Delsarte–Yudin bounds for 73 particles on the sphere S² with the Yukawa repulsion exp(−6r)/r

N = 73 classical particles lie on the unit sphere in ℝ³, and r is the chord between two. The energy E sums exp(−6r)/r over all 2628 pairs, and E₀ is its minimum.

Bounds are rounded outwards (lower ones down, upper ones up). Gaps come from the printed bounds.

Write exp(−6r)/r as f(t), with t = x·y = 1 − r²/2. The zonal polynomials of S² are P₁ = t, P₂ = (3t² − 1)/2, P₃ = (5t³ − 3t)/2, P₄ = (35t⁴ − 30t² + 3)/8, P₅ = (63t⁵ − 70t³ + 15t)/8, P₆ = (231t⁶ − 315t⁴ + 105t² − 5)/16, … By the addition theorem, each structure factor S_k = 1 + (2/73) Σ_pairs P_k(t) is a sum of squares. For h = Σ c_k P_k,
E = 2664.5 c₀ − 36.5 h(1) + Σ_pairs (f − h) + 36.5 Σ_(k≥1) c_k S_k,
so E₀ ≥ 2664.5 c₀ − 36.5 h(1) if h ≤ f and c₁, c₂, … ≥ 0.

Where should h touch f? The uniform moments are ⟨t^j⟩ = 0, 1/3, 0, 1/5, 0, 1/7, 0, 1/9, 0, … If S₁ to S_m vanished, a particle's 72 partners would have Σ t^j = 73⟨t^j⟩ − 1 = −1, 70/3, −1, 68/5, −1, 66/7, −1, 64/9, −1, … up to j = m. Rule m, the Gauss or Radau quadrature for these sums, puts w partners at each root t of a polynomial. As f's derivatives are nonnegative, its Hermite interpolant there is an h ≤ f. Each has c_k ≥ 0, and proves E₀ ≥ 36.5 Σ w f. The last column is the rule's own 1 + Σ w P_(m+1)(t), which no real configuration can make negative. The table skips some m, and its entries are calculated from the unrounded t and w.
m | polynomial | t (w) | f(t) | lower bound | S_(m+1)
1 | 72t + 1 | −0.014 (72) | 0.0001367 | 0.3 | −35
2 | (t + 1)(213t − 67) | −1 (17.99), 0.315 (54.01) | 3.072×10⁻⁶, 0.0007595 | 1.4 | −38
3 | 207t² + 6t − 67 | −0.584 (35.96), 0.555 (36.04) | 1.295×10⁻⁵, 0.003679 | 4.8 | −26
4 | (t + 1)(335t² − 122t − 67) | −1 (7.99), −0.301 (36.84), 0.665 (27.17) | 3.072×10⁻⁶, 3.886×10⁻⁵, 0.008992 | 8.9 | −28
5 | 320t³ + 15t² − 186t − 3 | −0.778 (19.95), −0.016 (31.93), 0.747 (20.12) | 6.462×10⁻⁶, 0.0001353, 0.01980 | 14.7 | −21
7 | 1995t⁴ + 140t³ − 1650t² − 60t + 159 | −0.864 (12.46), −0.352 (23.36), 0.315 (23.4), 0.830 (12.78) | 4.824×10⁻⁶, 3.153×10⁻⁵, 0.0007637, 0.05208 | 24.9 | −18
11 | 8547t⁶ + 1386t⁵ − 11025t⁴ − 1260t³ + 3465t² + 210t − 155 | −0.935 (6.06), −0.672 (12.76), −0.262 (16.56), 0.201 (16.62), 0.614 (13.01), 0.891 (7) | 3.807×10⁻⁶, 9.396×10⁻⁶, 4.555×10⁻⁵, 0.0004020, 0.005858, 0.1309 | 36.53 | −12
14 | degree 8 | −1 (1.03), −0.899 (6.11), …, 0.369 (12.59), 0.681 (9.93), 0.901 (5.97) | 3.072×10⁻⁶, 4.292×10⁻⁶, …, 0.001052, 0.01037, 0.1558 | 38.270 | −1.0
15 | degree 8 | −0.982 (1.88), −0.875 (6.04), …, 0.372 (12.47), 0.682 (9.88), 0.901 (5.96) | 3.254×10⁻⁶, 4.638×10⁻⁶, …, 0.001071, 0.01044, 0.1560 | 38.281 | 14
At m = 16, the rule has a root outside (−1, 1). Rule 15 has S₁₇ = 6.3, S₁₈ = −8.8, S₁₉ = 1.7, S₂₀ = −1.3, S₂₁ = 0.80.

For an explicit h of degree 5, round the nodes to −0.8, −0.8, 0, 0, 0.7, 0.7 (doubled where h is tangent). Calculated unrounded and shown to 4 decimals (or to one digit where that would give 0), f's divided differences are
order 0: 6×10⁻⁶, 6×10⁻⁶, 0.0001, 0.0001, 0.0124, 0.0124
order 1: 2×10⁻⁵, 0.0002, 0.0007, 0.0175, 0.1165
order 2: 0.0002, 0.0006, 0.024, 0.1414
order 3: 0.0006, 0.0155, 0.1678
order 4: 0.01, 0.1015
order 5: 0.061
h = 6×10⁻⁶ + (2×10⁻⁵)(t + 0.8) + 0.0002(t + 0.8)² + 0.0006(t + 0.8)²t + 0.01(t + 0.8)²t² + 0.061(t + 0.8)²t²(t − 0.7)
= 0.0001 + 0.0007t − 0.0198t² − 0.0127t³ + 0.0649t⁴ + 0.061t⁵
= 0.0065 + 0.0192 P₁ + 0.0239 P₂ + 0.022 P₃ + 0.0148 P₄ + 0.0077 P₅.
Here f − h = (t + 0.8)²t²(t − 0.7)² f⁽⁶⁾(ξ)/720 ≥ 0, h(1) = 0.094 and E₀ ≥ 13.

Rule 15 violates S₁₈ ≥ 0. Linear programs go further, with h ≤ f proved in interval arithmetic.
degree | k > 15 held at S_k ≈ 0 | nearest shells t (w) with w ≥ 0.01, uncertified | lower bound | next S_k ≤ −0.002 (k ≤ 40) | seconds
18 | 18 | 0.376 (12.27), 0.682 (9.83), 0.901 (5.95) | 38.289 | S₁₉ = −4.3 | 0.1
19 | 17, 18, 19 | 0.382 (11.84), 0.683 (9.77), 0.901 (5.94) | 38.297 | S₂₀ = −5.4 | 0.09
20 | 17, 18, 19, 20 | 0.408 (9.56), 0.686 (9.54), 0.901 (5.92) | 38.322 | S₂₁ = −4.6 | 0.1
21 | 17, 18, 19, 20, 21 | 0.45 (6.15), 0.689 (9.26), 0.902 (5.9) | 38.342 | S₂₂ = −6.1 | 0.1
40 | 17, 18, 19, 20, 21, 22, 23, 24, 25, 26, 29, 30, 31, 34, 35, 36, 37, 38, 39 | 0.629 (5.22), 0.717 (5.41), 0.902 (5.8) | 38.414 | – | 0.3

The best of 1000 numerical descents has, numerically, the point group C2, 37 kinds of site and the Delaunay coordinations 5 (×12), 6 (×61), with t from −1 to 0.922. Its verified energy gives 38.414 ≤ E₀ ≤ 38.779. Relative to the upper bound, the gap is 99% at degree 1, 96% at 2, 88% at 3, 77% at 4, 62% at 5, 36% at 7, 5.8% at 11, 1.3% at 14, 1.3% at 15, 1.3% at 18, 1.2% at 19, 1.2% at 20, 1.1% at 21 and 0.94% at 40.

Of the remaining gap of 0.365, Σ (f − h) supplies 51.6% (all shares are uncertified, and from unrounded values). Here the trial's pairs are assigned to the relaxed optimum's nearest shell in t, for the first 7 of 17:
r | partners, relaxed | partners, trial | share of gap
0.442 | 5.80 | 5.89 | 48.7%
0.753 | 5.41 | 5.53 | 2.3%
0.862 | 5.22 | 5.37 | 0.4%
1.111 | 9.39 | 9.1 | 0.2%
1.239 | 4.33 | 5.07 | under 0.1%
1.397 | 4.38 | 3.34 | under 0.1%
1.438 | 6.90 | 6.99 | under 0.1%
The S_k supply 48.4%, with 25.6% from those that the next table leaves out. Forbidding P_k at degree 40 adds the last column to the relative gap. A 0 means zero within the solvers' tolerance.
k | c_k | relaxed S_k | trial S_k | share of gap | loss
1 | 0.0784 | 0 | 3.1×10⁻⁶ | under 0.1% | 99%
2 | 0.114 | 0 | 0.00015 | 0.2% | 97%
10 | 0.0313 | 0 | 0.017 | 5.4% | 12%
13 | 0.00421 | 0 | 0.041 | 1.7% | 1.9%
14 | 0.00116 | 0 | 0.15 | 1.7% | 0.30%
15 | 0 | 3.1 | 5.8 | 0% | 0
16 | 0 | 10 | 5.2 | 0% | 0
17 | 0.000525 | 0 | 0.86 | 4.5% | 0.071%
18 | 0.00112 | 0 | 0.83 | 9.3% | 0.18%

No slack term can exceed the gap, so a ground state has every r ≥ 0.24 (by interval bounds on the last f − h; the trial's least is 0.394) and S₁ ≤ 0.365/(36.5c₁) ≤ 0.13, or |Σx| ≤ 3.1.